Chiral Rabi model with a Stark term and a cross-Kerr term: lowest level of a sector

A doublet (σz = ±1, σ₊ = σ₋† = |↑⟩⟨↓|) couples to untruncated oscillators a and b. In units of a's quantum,
H = a†a + 2b†b + 0.25σz a†a + 0.05a†a b†b + 0.4(aσ₊ + a†σ₋) + 0.4(b†σ₊ + bσ₋).
Enclose the lowest energy E among the states that H connects to |0,0,↓⟩ (no quanta in a, none in b).

Bounds are rounded outwards (lower ones down, upper ones up). Gaps, misses and percentage errors come from the printed numbers.

aσ₊ annihilates |0,0,↓⟩, and b†σ₊ and a†σ₋ alternately generate |0,0,↓⟩, |0,1,↑⟩, |1,1,↓⟩, |1,2,↑⟩, |2,2,↓⟩, …. In this chain d(n) = ⟨n|H|n⟩ and β(n) = ⟨n−1|H|n⟩², counting sites from 0.
|j,j,↓⟩: d(2j) = j + 2j − 0.25j + 0.05j² = 0.05j² + 2.75j, β(2j) = 0.16j.
|j,j+1,↑⟩: d(2j+1) = j + 2(j+1) + 0.25j + 0.05j(j+1) = 0.05j² + 3.3j + 2, β(2j+1) = 0.16(j+1).
Thus d = 0, 2, 2.8, 5.35, 5.7, 8.8, 8.7, 12.35, … and β = 0, 0.16, 0.16, 0.32, 0.32, 0.48, 0.48, 0.64, ….

For any weight q > 0, a link can lower the energy by at most qψ(n)² + (β/q)ψ(n−1)², by a completed square. So H ≥ diag R, with R(n) = d(n) − q(n) − β(n+1)/q(n+1) and q(0) = 0. The weights q(2j) = 2j and q(2j+1) = 2(j+1) give
R(2j) = 0.05j² + 2.75j − 2j − 0.08 = 0.05j² + 0.75j − 0.08,
R(2j+1) = 0.05j² + 3.3j + 2 − 2(j+1) − 0.08 = 0.05j² + 1.3j − 0.08.
So R = −0.08, −0.08, 0.72, 1.27, 1.62, … and E ≥ R(0) = −0.08.

Now keep sites 0 to 3 exact. For the tail, q(2j) = 2.5j and q(2j+1) = 2.5(j+1) give
R(2j) = 0.05j² + 2.75j − 2.5j − 0.064 = 0.05j² + 0.25j − 0.064,
R(2j+1) = 0.05j² + 3.3j + 2 − 2.5(j+1) − 0.064 = 0.05j² + 0.8j − 0.564.
Beyond site 3, R(n) ≥ R(4) = 0.636 ≥ x = −0.0793, so there the pivots of H − x, eliminated inwards by p(n) = d(n) − x − β(n+1)/p(n+1), are at least q(n). From q(4) = 5, rounding down:
p(3): 5.4293 − 0.32/5 → 5.3653
p(2): 2.8793 − 0.32/5.3653 → 2.8196
p(1): 2.0793 − 0.16/2.8196 → 2.0225
p(0): 0.0793 − 0.16/2.0225 → 0.0001
All are positive, so E ≥ −0.0793. The state ψ = (100, −20, 3) has Σψ² = 10409 and Σdψ² = 800 + 25.2 = 825.2, and the links subtract 2(2000√0.16 + 60√0.16) ≥ 1648, so ⟨H⟩ ≤ (825.2 − 1648)/10409 ≤ −0.079.

The coupling lowers the level by S = d(0) − E ≈ 0.0791. Each row is a separate certificate, whose pivots keep more digits than the worked ones.
last site kept | lower (pivots) | upper (chain cut there) | gap/S | time
1 | −0.0794 | −0.0770 | 0.030 | 3 ms
2 | −0.079119 | −0.079071 | 6.1e-4 | 2 ms
3 | −0.07911522 | −0.07911468 | 6.8e-6 | 2 ms
4 | −0.0791151487 | −0.0791151434 | 6.7e-8 | 4 ms

The bound −0.08 misses by 1.1% of S, of which 70% is ⟨R⟩ − R(0) and 30% the dropped squares. Uncertified, ⟨a†a⟩ ≈ 7.66e-4, ⟨b†b⟩ ≈ 0.0384 and ⟨σz⟩ ≈ −0.925.

Second-order perturbation theory about site 0 gives 0 − 0.16/2 ≈ −0.080000, which is too low by 1.1% of S. Fourth order adds (0.16/2²)(0.16/2 − 0.16/2.8) ≈ 0.000914, and the sum, −0.079086, is too high by 0.037% of S.

With the couplings scaled by λ, new round weights, and the miss and S taken from each row's upper bound:
λ | bound from the least R | E | its miss/S
0.25 | −0.00500000 | [−0.00499644, −0.00499643] | 0.071%
0.5 | −0.0200000 | [−0.0199434, −0.0199433] | 0.28%
1.5 | −0.18000 | [−0.17570, −0.17569] | 2.5%
2 | −0.3200 | [−0.3071, −0.3070] | 4.2%
3 | −0.7200 | [−0.6627, −0.6626] | 8.7%